At which order in the interaction does each density-matrix bound fail? 2H-1,2,3-triazole (C₂H₃N₃), (10e, 9o)

The model geometry is planar C2v, with these bond lengths in Å: C1–C2 1.40; C1–N3, C2–N1 1.32; N1–N2, N2–N3 1.31; C1–H1, C2–H2 1.07; N2–H3 1.01. Angles: N3–N2–N1 115°, H2–C2–N1 122°. H is the Coulomb Hamiltonian of 10 electrons in the 9 active orbitals of a ¹A₁ CASSCF/cc-pVDZ solution, with 13 inner orbitals (7 a₁, 6 b₂) kept full. The orbitals listed are the canonical Hartree–Fock orbitals of this H. This finite model is defined by its integrals in double precision, and its lower bounds say nothing about the continuum.

Orbitals (C2v labels; main atomic weights):
1 (a₁): σ(N2–H3); N2 2p 45%, H3 1s 35%
2 (a₁): σ(C1–C2); C 2p 74%, C 2s 23%
3 (b₁): π(N–N); N2 2p 43%, N1/N3 2p 40%
4 (a₂): π(C–N); N1/N3 2p 77%, C 2p 22%
5 (b₁): π(C1–C2); C 2p 65%, N2 2p 33%
6 (b₁): π*(C–N, N–N); N1/N3 2p 60%, N2 2p 23%
7 (a₂): π*(C–C, C–N); C 2p 78%, N1/N3 2p 22%
8 (a₁): σ*(N2–H3); H3 1s 60%, N2 2p 21%
9 (b₂): σ*(C1–C2); C 2p 55%, C 2s 41%

The determinant Φ with occupations |222220000⟩ lies at −240.7986 hartree. E is H's lowest singlet eigenvalue, in millihartree (mEh) from there, and −E will be called the correlation energy. Now let F be Φ's Fock operator and H(λ) = F + λ(H − F), with integrals again in double precision. E(λ) is its lowest singlet eigenvalue minus ⟨Φ|H(λ)|Φ⟩. How do the lower bounds on E(λ)/λ² depend on λ?

Energy bounds are rounded outwards (lower ones down, upper ones up). The gaps and percentages that follow come from the printed numbers.

⟨H⟩ is linear in the one- and two-electron density matrices (the moments), so its minimum under conditions that every state obeys is a lower bound, here certified in interval arithmetic. The minimizing moments are called the optimum. With annihilators a, occupations n = a†a and their total N, ⟨B†B⟩ ≥ 0 for any linear combination B of monomials aa (D), a†a† (Q) or a†a (G). For aaa (T1) or a†aa (T2), the three-electron terms cancel in ⟨B†B + BB†⟩ ≥ 0. The moments are spin-invariant, and obey the sum rules ⟨X(N − 10)⟩ = ⟨XS_z⟩ = 0 for X = 1 or a†a.

The orbital energies are −858, −732, −653, −398, −378, 205, 311, 723, 842 mEh. As λ → 0, E/λ² tends to the MP2 energy. In it, moving electrons i,j → a,b gives −c(x² + y² − xy)/Δ, with the repulsion integrals x = (i,a|j,b) and y = (i,b|j,a), the rise Δ in orbital energies, and c = 1, 2 or 4 orderings of the indices. The largest terms are:
1,1 → 8,8: (1,8|1,8) = 192, so −192²/3162 = −11.7
2,5 → 7,9: (2,7|5,9) = −17 and (2,9|5,7) = −85, so −4×(17² + 85² − 17×85)/2263 = −10.7
4,4 → 6,6: (4,6|4,6) = 105, so −105²/1206 = −9.1
2,2 → 9,9: (2,9|2,9) = 159, so −159²/3148 = −8.0
4,5 → 6,7: (4,6|5,7) = 5 and (4,7|5,6) = −46, so −4×(5² + 46² + 5×46)/1292 = −7.3
5,5 → 6,6: (5,6|5,6) = 74, so −74²/1166 = −4.7
5,5 → 7,7: (5,7|5,7) = 76, so −76²/1378 = −4.2
From unrounded integrals, all terms add up to −74.79 (uncertified).

Bounds on E/λ², from above by the numerically exact full-CI state Ψ, with each gap as a share of that correlation energy. Pauli caps each spin orbital at one electron, and – was not solved.
λ | weight of Φ | upper | D+Pauli | DQ | DG | DQG | DQG+T1 | DQG+T1+T2
1/32 | 0.99996 | −75.450 | −137146 (181671%) | −336 (345%) | −91.00 (21%) | −81.97 (8.6%) | −77.380 (2.6%) | –
1/16 | 0.99983 | −76.121 | −69149 (90741%) | −333 (337%) | −91.86 (21%) | −82.72 (8.7%) | −78.029 (2.5%) | –
1/8 | 0.9993 | −77.5095 | −35173 (45279%) | −327 (322%) | −93.66 (21%) | −84.29 (8.7%) | −79.392 (2.4%) | −77.5111 (0.0021%)
1/4 | 0.9969 | −80.4837 | −18207 (22522%) | −320 (298%) | −97.57 (21%) | −87.77 (9.1%) | −82.390 (2.4%) | −80.4919 (0.010%)
1/2 | 0.9854 | −87.3712 | −9769 (11081%) | −318 (264%) | −106.97 (22%) | −96.19 (10%) | −89.58 (2.5%) | −87.4254 (0.062%)
1 | 0.911 | −106.682 | −5444 (5003%) | −858 (704%) | −136.2 (28%) | −120.97 (13%) | −110.79 (3.9%) | −107.188 (0.47%)
2 | 0.035 | −207.09 | −3330 (1508%) | −1585 (665%) | −258.2 (25%) | −224.67 (8.5%) | −214.50 (3.6%) | −209.46 (1.1%)
−1/2 | 0.9919 | −65.9595 | −16808 (25382%) | −462 (600%) | −79.46 (20%) | −72.88 (10%) | −68.70 (4.2%) | −65.9926 (0.050%)
−1 | 0.973 | −59.4490 | −9979 (16686%) | −1770 (2877%) | −73.44 (24%) | −68.30 (15%) | −63.32 (6.5%) | −59.6386 (0.32%)
seconds at λ = 1 | – | – | 0.2 | 0.2 | 0.2 | 0.3 | 0.7 | 4.9

If a gap in E goes as λᵖ, then doubling λ multiplies the gap in E/λ² by 2ᵖ⁻².
conditions | λ | p
D+Pauli | 1/32 to 1/16 | 2 + log₂(69072.879/137070.55) = 1.0
DQ | 1/32 to 1/16 | 2 + log₂(256.879/260.55) = 2.0
DG | 1/32 to 1/16 | 2 + log₂(15.739/15.55) = 2.0
DQG | 1/32 to 1/16 | 2 + log₂(6.599/6.52) = 2.0
DQG+T1 | 1/32 to 1/16 | 2 + log₂(1.908/1.930) = 2.0
DQG+T1+T2 | 1/8 to 1/4 | 2 + log₂(0.0082/0.0016) = 4.4
To judge by these couplings: D+Pauli fails already at first order; DQ, DG, DQG and DQG+T1 get the second-order (MP2) term wrong; DQG+T1+T2 has an error that falls much faster than λ².

An eigenvalue is the least value of a condition's mean square over B with coefficients of norm 1. These are uncertified, like the moments below (– if above −10⁻⁵).
λ | 1/8 | 1/4 | 1/2 | 1 | 2 | −1/2 | −1
G at the DQ optimum | −0.0095 | −0.036 | −0.15 | −2.8 | −3.0 | −0.25 | −2.7
T1 at the DQG optimum | −0.00006 | −0.00026 | −0.0012 | −0.0082 | −0.087 | −0.00068 | −0.0029
T2 at the DQG optimum | −0.00011 | −0.00048 | −0.0022 | −0.014 | −0.11 | −0.0013 | −0.0046

At λ = 1/4, the DQ optimum violates G, for example on orbital 8 [σ*(N2–H3)]. For B = a†₈↑a₈↓, B†B = (1−n₈↑)n₈↓ = n₈↓ − n₈↑n₈↓ has the rounded mean 0.000 in Ψ, but −0.003 in that optimum.

At λ = 1/4, the DQG optimum violates T1, for example on orbitals 2 [σ(C1–C2)], 5 [π(C1–C2)] and 9 [σ*(C1–C2)]. Take B₁ = a₉↓a₅↑a₂↑ and B₂ = a₉↑a₅↓a₂↑ (braces are anticommutators).
rounded mean of | Ψ | DQG
{B₁†, B₁} = n₂↑n₅↑n₉↓ + (1−n₂↑)(1−n₅↑)(1−n₉↓) = 1 − n₂↑ − n₅↑ − n₉↓ + n₂↑n₅↑ + n₂↑n₉↓ + n₅↑n₉↓ | 0.00014 | 0.00004
{B₂†, B₂} = n₂↑n₅↓n₉↑ + (1−n₂↑)(1−n₅↓)(1−n₉↑) | 0.00001 | −0.00003
{B₁†, B₂} = [n₂↑ + (1−n₂↑)]a†₅↑a†₉↓a₉↑a₅↓ = a†₅↑a†₉↓a₉↑a₅↓ | 0.00003 | 0.00011
The last column's −0.00003 for B₂ is already impossible, and the cross term makes it worse. For B = B₁ − B₂, ⟨B†B + BB†⟩ = 0.00004 − 0.00003 − 2×0.00011 = −0.00021, against 0.00009 in Ψ.

At λ = 1/4, the DQG optimum violates T2, for example on orbitals 2 [σ(C1–C2)], 5 [π(C1–C2)], 7 [π*(C–C, C–N)] and 9 [σ*(C1–C2)]. Take B₁ = a†₇↓a₉↑a₅↑ and B₂ = a†₉↓a₉↑a₂↑.
rounded mean of | Ψ | DQG
{B₁†, B₁} = n₅↑(1−n₇↓)n₉↑ + (1−n₅↑)n₇↓(1−n₉↑) = n₇↓ − n₅↑n₇↓ + n₅↑n₉↑ − n₇↓n₉↑ | 0.00053 | 0.00033
{B₂†, B₂} = n₂↑n₉↑(1−n₉↓) + (1−n₂↑)(1−n₉↑)n₉↓ | 0.00001 | −0.00001
{B₁†, B₂} = −[n₉↑ + (1−n₉↑)]a†₅↑a†₉↓a₇↓a₂↑ = −a†₅↑a†₉↓a₇↓a₂↑ | −0.00008 | −0.00020
The last column's −0.00001 for B₂ is already impossible, and the cross term makes it worse. For B = B₁ + 2B₂, ⟨B†B + BB†⟩ = 0.00033 − 4×0.00001 − 4×0.00020 = −0.00051, against 0.00025 in Ψ.

At λ = 2, the DQ optimum violates G, for example on orbitals 8 [σ*(N2–H3)] and 9 [σ*(C1–C2)]. For B = a†₈↑a₉↓, B†B = (1−n₈↑)n₉↓ = n₉↓ − n₈↑n₉↓ has the mean 0.102 in Ψ, but −1.003 in that optimum.

At λ = −1, the DG optimum violates Q, for example on orbitals 4 [π(C–N)], 5 [π(C1–C2)], 6 [π*(C–N, N–N)] and 7 [π*(C–C, C–N)]. Take B₁ = a†₅↓a†₇↑ and B₂ = a†₄↑a†₆↓.
rounded mean of | Ψ | DG
B₁†B₁ = (1−n₅↓)(1−n₇↑) = 1 − n₅↓ − n₇↑ + n₅↓n₇↑ | 0.0065 | 0.0056
B₂†B₂ = (1−n₄↑)(1−n₆↓) = 1 − n₄↑ − n₆↓ + n₄↑n₆↓ | 0.0033 | 0.0009
B₁†B₂ = a₇↑a₅↓a†₄↑a†₆↓ = a†₄↑a†₆↓a₇↑a₅↓ | 0.0032 | 0.0051
In the last column the cross term's size exceeds the Cauchy–Schwarz limit √(0.0056×0.0009) = 0.0022. For B = B₁ − B₂, ⟨B†B⟩ = 0.0056 + 0.0009 − 2×0.0051 = −0.0037, against 0.0034 in Ψ.

The DQ gap is 25 times the DG gap with repulsion (λ = 1), and 122 times it with attraction (λ = −1).